Energy bounds for the spin-½ Heisenberg–XX chain with bonds from the substitution A → ABBB, B → AA

An infinite chain has spins Sₙ of length ½ (ħ = 1). A bond of type A adds 0.75 Sₙ·Sₙ₊₁ to H, and one of type B adds SˣₙSˣₙ₊₁ + SʸₙSʸₙ₊₁. The letters are those of the infinite word that A → ABBB, B → AA generates. Bound the ground-state energy per site, e.

Bounds are rounded outwards (lower ones down, upper ones up). Gaps come from the printed bounds.

The word begins ABBBAAAAAAABBBABBBABBBAB. The letter counts transform by [[1, 2], [3, 0]], with leading eigenvalue 3, so A and B have frequencies 1/2 and 1/2. Counting longer words in the substituted ones gives theirs likewise. Share each term equally among the windows of three spins that hold it. H is the sum of the windows' operators, so e is at least the mean of their lowest levels.

bonds | frequency | operator | lowest level
AA | 1/3 | 0.375 S₁·S₂ + 0.375 S₂·S₃ | −0.375
AB | 1/6 | 0.375 S₁·S₂ + 0.5 (Sˣ₂Sˣ₃ + Sʸ₂Sʸ₃) | −(1 + 4√7)/32 ≈ −0.3620
BA | 1/6 | 0.5 (Sˣ₁Sˣ₂ + Sʸ₁Sʸ₂) + 0.375 S₂·S₃ | −(1 + 4√7)/32 ≈ −0.3620
BB | 1/3 | 0.5 (Sˣ₁Sˣ₂ + Sʸ₁Sʸ₂) + 0.5 (Sˣ₂Sˣ₃ + Sʸ₂Sʸ₃) | −√2/4 ≈ −0.3536

So e ≥ −0.3636.

On five spins equal shares give −0.3505. Shares may depend on the word, if they still add up along the chain. These optimized and rounded ones do better:

bonds | frequency | operator | lowest level
AAAA | 2/9 | 0.12 S₁·S₂ + 0.26 S₂·S₃ + 0.24 S₃·S₄ + 0.13 S₄·S₅ | −0.3511
AAAB | 1/18 | 0.12 S₁·S₂ + 0.24 S₂·S₃ + 0.24 S₃·S₄ + 0.2 (Sˣ₄Sˣ₅ + Sʸ₄Sʸ₅) | −0.3447
AABB | 1/18 | 0.14 S₁·S₂ + 0.3 S₂·S₃ + 0.46 (Sˣ₃Sˣ₄ + Sʸ₃Sʸ₄) + 0.24 (Sˣ₄Sˣ₅ + Sʸ₄Sʸ₅) | −0.4355
ABBB | 1/6 | 0.08 S₁·S₂ + 0.22 (Sˣ₂Sˣ₃ + Sʸ₂Sʸ₃) + 0.26 (Sˣ₃Sˣ₄ + Sʸ₃Sʸ₄) + 0.12 (Sˣ₄Sˣ₅ + Sʸ₄Sʸ₅) | −0.2371
BAAA | 1/18 | 0.2 (Sˣ₁Sˣ₂ + Sʸ₁Sʸ₂) + 0.26 S₂·S₃ + 0.22 S₃·S₄ + 0.13 S₄·S₅ | −0.3509
BABB | 1/9 | 0.22 (Sˣ₁Sˣ₂ + Sʸ₁Sʸ₂) + 0.3 S₂·S₃ + 0.44 (Sˣ₃Sˣ₄ + Sʸ₃Sʸ₄) + 0.24 (Sˣ₄Sˣ₅ + Sʸ₄Sʸ₅) | −0.4367
BBAA | 1/18 | 0.24 (Sˣ₁Sˣ₂ + Sʸ₁Sʸ₂) + 0.46 (Sˣ₂Sˣ₃ + Sʸ₂Sʸ₃) + 0.3 S₃·S₄ + 0.15 S₄·S₅ | −0.4399
BBAB | 1/9 | 0.24 (Sˣ₁Sˣ₂ + Sʸ₁Sʸ₂) + 0.44 (Sˣ₂Sˣ₃ + Sʸ₂Sʸ₃) + 0.3 S₃·S₄ + 0.22 (Sˣ₄Sˣ₅ + Sʸ₄Sʸ₅) | −0.4367
BBBA | 1/6 | 0.12 (Sˣ₁Sˣ₂ + Sʸ₁Sʸ₂) + 0.26 (Sˣ₂Sˣ₃ + Sʸ₂Sʸ₃) + 0.22 (Sˣ₃Sˣ₄ + Sʸ₃Sʸ₄) + 0.07 S₄·S₅ | −0.2320

So e ≥ −0.3406.

From above, cut the chain into blocks in symmetrized ground states, so that cut bonds average to zero. For example, open blocks have ground energies −0.563 for A, −0.500 for B, −1.212 for AAA, −1.158 for AAB, −1.160 for ABB, −1.110 for BAB and −1.118 for BBB. Optimized cuts give e ≤ −0.270 for blocks of up to 2 spins, −0.294 for 4, −0.303 for 6, −0.308 for 8, −0.311 for 10, −0.313 for 12 and −0.315 for 14. With up to six, the main blocks are ABBBA (33% of the spins), BBABB (22%) and AAAAA (22%). After 6 substitutions A and B become blocks of 862 and 596 spins that tile the chain with the frequencies of A and B. On them, matrix-product states of bond dimension 16 have energies of at most −280.00 and −192.79, so the mean energy over the mean length gives e ≤ −0.324.

In the optimized lower bounds below, each window may pass to the next any operator on their common spins, which can beat the shares printed above. A gap is the distance to −0.324, as a fraction of |e| ≈ 0.324.

spins | words | equal shares | gap | optimized | gap | time
3 | 4 | −0.3636 | 12% | −0.3636 | 12% | 0.08 s
4 | 7 | −0.388 | 20% | −0.363 | 12% | 0.2 s
5 | 9 | −0.3505 | 8.2% | −0.340 | 4.9% | 0.8 s
6 | 11 | −0.361 | 11% | −0.340 | 4.9% | 2 s

Hence −0.340 ≤ e ≤ −0.324. The lower bound comes from the optimized windows of five spins in this table, by a separate certificate that is not printed.